Classical Heisenberg spins on the diamond lattice, with J₁, J₂, J₃, J₄ and J₆

The infinite diamond lattice has sites (0,0,0), (1,1,1), repeated with periods (2,2,0), (2,0,2) and (0,2,2), with metric R² = x² + y² + z². Each site has a classical unit vector S in three dimensions, and H = Σ J Sᵢ·Sⱼ, counting each pair once, with couplings labelled by symmetry class.

class | R² | example | pairs per site
1 | 3 | (0,0,0) to (1,1,1) | 2
2 | 8 | (0,0,0) to (2,2,0) | 6
3 | 11 | (0,0,0) to (−3,1,1) | 6
4 | 16 | (0,0,0) to (4,0,0) | 3
6 | 24 | (0,0,0) to (4,2,2) | 12

Bound the ground-state energy per site, E₀, for (J₁, J₂, J₃, J₄, J₆) = (−12, 5, 5, 5, 5), (3, 2, 1, 1, 1), (4, 1, −1, 1, 1) and (12, 5, 1, 1, −1).

Decimal bounds are rounded outwards (lower ones down, upper ones up). The field that saturates the spins is rounded up, and gaps come from the printed bounds.

The Luttinger–Tisza method relaxes |S| = 1 on every site to ⟨|S|²⟩ = 1 on average. The energy is then a quadratic form in Fourier modes, so E₀ ≥ min λ(k), where λ is the lowest eigenvalue of Λ = ½ Σ J e^(ik·r), summed over the separations r from one sublattice to another. Here k·r = ux + vy + wz, and the sublattices are those of (0,0,0) and (1,1,1). The nonzero upper entries are
Λ₁₁ = Λ₂₂ = 2J₂(cos 2u cos 2v + cos 2u cos 2w + cos 2v cos 2w) + J₄(cos 4u + cos 4v + cos 4w) + 4J₆(cos 4u cos 2v cos 2w + cos 2u cos 4v cos 2w + cos 2u cos 2v cos 4w)
Λ₁₂ = 2J₁(cos u cos v cos w − i sin u sin v sin w) + 2J₃(cos 3u cos v cos w + i sin 3u sin v sin w + cos u cos 3v cos w + i sin u sin 3v sin w + cos u cos v cos 3w + i sin u sin v sin 3w)

Symmetric points of the zone, with some exact eigenvalues, are:
k₁ = (0°, 0°, 0°): 6J₂ + 3J₄ + 12J₆ − 2J₁ − 6J₃, 2J₁ + 6J₂ + 6J₃ + 3J₄ + 12J₆
k₂ = (90°, 0°, 0°): 3J₄ − 2J₂ − 4J₆ (×2)
k₃ = (90°, 45°, 0°): J₄ + 4J₆ − 2J₂ (×2)
k₄ = (45°, 45°, 45°): J₁ − 3J₃ − 3J₄, 3J₃ − J₁ − 3J₄

For (−12, 5, 5, 5, 5), in terms of each class's mean C = ⟨Sᵢ·Sⱼ⟩, the energy per site is E = −24C₁ + 30C₂ + 30C₃ + 15C₄ + 60C₆ ≥ −159. A squared sum of the spins a, b, c, … of a cluster is never negative, and averaging it over the cluster's symmetry images constrains these means. Brackets give the classes of its pairs. Elaborate squares can do better than simple ones, but are listed only where they match the best bound from λ.
On the 6-site cluster a (0,0,0), b (−2,2,0), c (−3,1,1), d (1,1,1), e (−2,0,2), f (0,2,2) [ad, bc, ce, df in class 1; ab, ae, af, be, bf, ef in 2; ac, bd, cf, de in 3; cd in 4], ⟨|b + d + e − a − c − f|²⟩ = 6 − 8C₁ − 4C₂ + 8C₃ − 2C₄, so L₁ = 3 − 4C₁ − 2C₂ + 4C₃ − C₄ ≥ 0.
On the centred tetrahedron a (0,0,0), b (2,2,0), c (1,1,1), d (2,0,2), e (0,2,2) [ac, bc, cd, ce in 1; ab, ad, ae, bd, be, de in 2], ⟨|a + b − 2c + d + e|²⟩ = 8 − 16C₁ + 12C₂, so L₂ = 2 − 4C₁ + 3C₂ ≥ 0.
On a (2,0,−2), b (0,0,0), c (2,2,0), d (3,−1,1), e (0,−2,2) [ab, ac, bc, be in 2; ad, bd, cd, de in 3; ae, ce in 6], ⟨|a + b + c + 2d + e|²⟩ = 8 + 8C₂ + 16C₃ + 4C₆, so L₃ = 2 + 2C₂ + 4C₃ + C₆ ≥ 0.
On a (0,0,0), b (4,0,0), c (2,2,0), d (0,−2,2), e (4,−2,2), f (2,2,4) [ac, ad, bc, be in 2; ab, cf, de in 4; ae, af, bd, bf, cd, ce, df, ef in 6], ⟨|a + b + c + d + e + f|²⟩ = 6 + 8C₂ + 6C₄ + 16C₆, so L₄ = 3 + 4C₂ + 3C₄ + 8C₆ ≥ 0.
On a (1,−1,−1), b (0,0,0), c (4,0,0), d (1,1,1), e (0,−2,2) [ab, bd in 1; ad, be in 2; ac, ae, cd, de in 3; bc in 4; ce in 6], L₅ = ⟨|a − b + c + d + e|²⟩ = 5 − 4C₁ + 8C₃ − 2C₄ + 2C₆ ≥ 0. So E + 1997/46 = (137/46)L₁ + (37/23)L₂ + (39/23)L₃ + (319/46)L₄ + (65/46)L₅ ≥ 0.
In floating point, λ = 99, −15, 15, −42 at the symmetric points. The least found is −42, at k₄. A grid of N steps along each reciprocal period misses at most B(2π/N)²/8, where B sums bounds on Λ's second derivatives in those phases. With B = 3483/8, the grids N = 8, 64, 8192 (refined only where needed, in interval arithmetic) each have the least λ = −42, and so prove E₀ ≥ −75.6, −42.53, −42.0001, in 0.8 s.
Collinear spins at azimuth k·r + φ on the site at r (one φ for each sublattice), with k = (45°, 45°, 45°), φ = (0°, 45°), all at polar angle 90° (as whenever none is given), have C = (1/2, 0, −1/2, −1, 0) and E = −42. So −42.0001 ≤ E₀ ≤ −42. Relative to the size of the upper bound, the gaps were 279% (bonds), 3.4% (squares) and 0.00024% (Luttinger–Tisza, all from the grid and rounding). The lower bound used only ⟨|S|²⟩ = 1, so it holds for every mode. The uniform mode has eigenvalue 111, so at magnetization M, E ≥ −42.0001 + 153.0001M², and a field h ≥ 306.01, which adds −hM, saturates the spins.

For (3, 2, 1, 1, 1), E = 6C₁ + 12C₂ + 6C₃ + 3C₄ + 12C₆ ≥ −39.
On a (2,4,−2), b (0,0,0), c (4,0,0), d (0,2,2), e (4,2,2) [bd, ce in 2; bc, de in 4; ab, ac, ad, ae, be, cd in 6], ⟨|2a + b + c + d + e|²⟩ = 8 + 4C₂ + 4C₄ + 20C₆, so L₆ = 2 + C₂ + C₄ + 5C₆ ≥ 0.
On a (2,−2,0), b (0,0,0), c (−1,−1,1), d (1,1,1), e (−2,0,2), f (0,2,2) [bc, bd, ce, df in 1; ab, be, bf, cd, ef in 2; ac, ad, cf, de in 3; ae, af in 6], ⟨|a + b + c + d + e + f|²⟩ = 6 + 8C₁ + 10C₂ + 8C₃ + 4C₆, so L₇ = 3 + 4C₁ + 5C₂ + 4C₃ + 2C₆ ≥ 0.
On a (0,−2,−2), b (4,0,0), c (2,2,0), d (0,−2,2), e (2,0,2) [bc, be, ce, de in 2; ad in 4; ab, ac, ae, bd, cd in 6], L₈ = ⟨|a + b + c + d + e|²⟩ = 5 + 8C₂ + 2C₄ + 10C₆ ≥ 0. So E + 225/28 = (6/7)L₄ + (3/14)L₆ + (3/2)L₇ + (3/28)L₈ ≥ 0.
Here λ = 15, −5, 1, −3 at the symmetric points. The least found is −7.5262, at k = (61.8°, 0°, 0°). With B = 387/4, the grids N = 8, 64, 8192 have the least λ = −7.2928, −7.5261, −7.5262, and so prove E₀ ≥ −14.8, −7.65, −7.5263, in 1 s.
Coplanar spins with k = (61.8°, 0°, 0°), φ = (0°, 180°) have C = (−0.472551, −0.035594, 0.016820, 0.537495, −0.498100) and E ≤ −7.5262. So −7.5263 ≤ E₀ ≤ −7.5262. The gaps were 418% (bonds), 6.8% (squares) and 0.0013% (Luttinger–Tisza, all from the grid and rounding).

For (4, 1, −1, 1, 1), E = 8C₁ + 6C₂ − 6C₃ + 3C₄ + 12C₆ ≥ −35.
On the sites of L₅, L₉ = ⟨|a + b − c + d − e|²⟩ = 5 + 4C₁ − 8C₃ − 2C₄ + 2C₆ ≥ 0.
On the sites of L₂, ⟨|a + b + 2c + d + e|²⟩ = 8 + 16C₁ + 12C₂, so L₁₀ = 2 + 4C₁ + 3C₂ ≥ 0.
On the sites of L₁, ⟨|b + c + e − a − d − f|²⟩ = 6 + 8C₁ − 4C₂ − 8C₃ − 2C₄, so L₁₁ = 3 + 4C₁ − 2C₂ − 4C₃ − C₄ ≥ 0.
On the sites of L₃, ⟨|a + b + c − 2d + e|²⟩ = 8 + 8C₂ − 16C₃ + 4C₆, so L₁₂ = 2 + 2C₂ − 4C₃ + C₆ ≥ 0. So E + 465/46 = (67/46)L₄ + (5/46)L₉ + (17/23)L₁₀ + (53/46)L₁₁ + (3/23)L₁₂ ≥ 0.
Here λ = 19, −3, 3, −10 at the symmetric points. The least found is −10, at k₄. With B = 711/8, the grids N = 8, 64, 8192 each have the least λ = −10, and so prove E₀ ≥ −16.9, −10.11, −10.0001, in 0.9 s.
Collinear spins with k = (45°, 45°, 45°), φ = (0°, −135°) have C = (−1/2, 0, 1/2, −1, 0) and E = −10. So −10.0001 ≤ E₀ ≤ −10. The gaps were 250% (bonds), 1.1% (squares) and 0.0010% (Luttinger–Tisza, all from the grid and rounding).

For (12, 5, 1, 1, −1), E = 24C₁ + 30C₂ + 6C₃ + 3C₄ − 12C₆ ≥ −75.
On the sites of L₂, L₁₃ = ⟨|a + b + c + d + e|²⟩ = 5 + 8C₁ + 12C₂ ≥ 0.
On a (2,0,−2), b (2,−2,0), c (0,0,0), d (4,0,0), e (0,2,2), f (4,2,2) [ab, ac, ad, bc, bd, ce, df in 2; cd, ef in 4; ae, af, be, bf, cf, de in 6], ⟨|a + b + c + d − e − f|²⟩ = 6 + 6C₂ + 4C₄ − 12C₆, so L₁₄ = 3 + 3C₂ + 2C₄ − 6C₆ ≥ 0.
On the octahedron a (1,−1,−1), b (2,−2,0), c (0,0,0), d (3,−1,1), e (1,1,1), f (2,0,2) [ab, ac, bd, ce, df, ef in 1; ad, ae, bc, bf, cf, de in 2; af, be, cd in 3], ⟨|a + b + c + d + e + f|²⟩ = 6 + 12C₁ + 12C₂ + 6C₃, so L₁₅ = 1 + 2C₁ + 2C₂ + C₃ ≥ 0.
On a (2,0,−2), b (2,−2,0), c (4,0,0), d (1,1,1), e (0,2,2) [de in 1; ab, ac, bc in 2; ad, bd, cd in 3; ae, be, ce in 6], L₁₆ = ⟨|a + b + c − d − e|²⟩ = 5 + 2C₁ + 6C₂ − 6C₃ − 6C₆ ≥ 0. So E + 149/8 = L₁₀ + (1/8)L₁₃ + (3/2)L₁₄ + 9L₁₅ + (1/2)L₁₆ ≥ 0.
Here λ = −9, −3, −13, −12 at the symmetric points. The least found is −15.2352, at k = (64.8°, 50.5°, 0°). With B = 1071/8, the grids N = 8, 64, 8192 have the least λ = −15.0873, −15.2352, −15.2352, and so prove E₀ ≥ −25.5, −15.40, −15.2353, in 10 s.
Coplanar spins with k = (0°, 64.8°, 50.5°), φ = (0°, 180°) have C = (−0.2708289, −0.2355356, 0.2398159, −0.0381884, 0.2494632) and E ≤ −15.2351. So −15.2353 ≤ E₀ ≤ −15.2351. The gaps were 392% (bonds), 22% (squares) and 0.0013% (Luttinger–Tisza, all from the grid and rounding).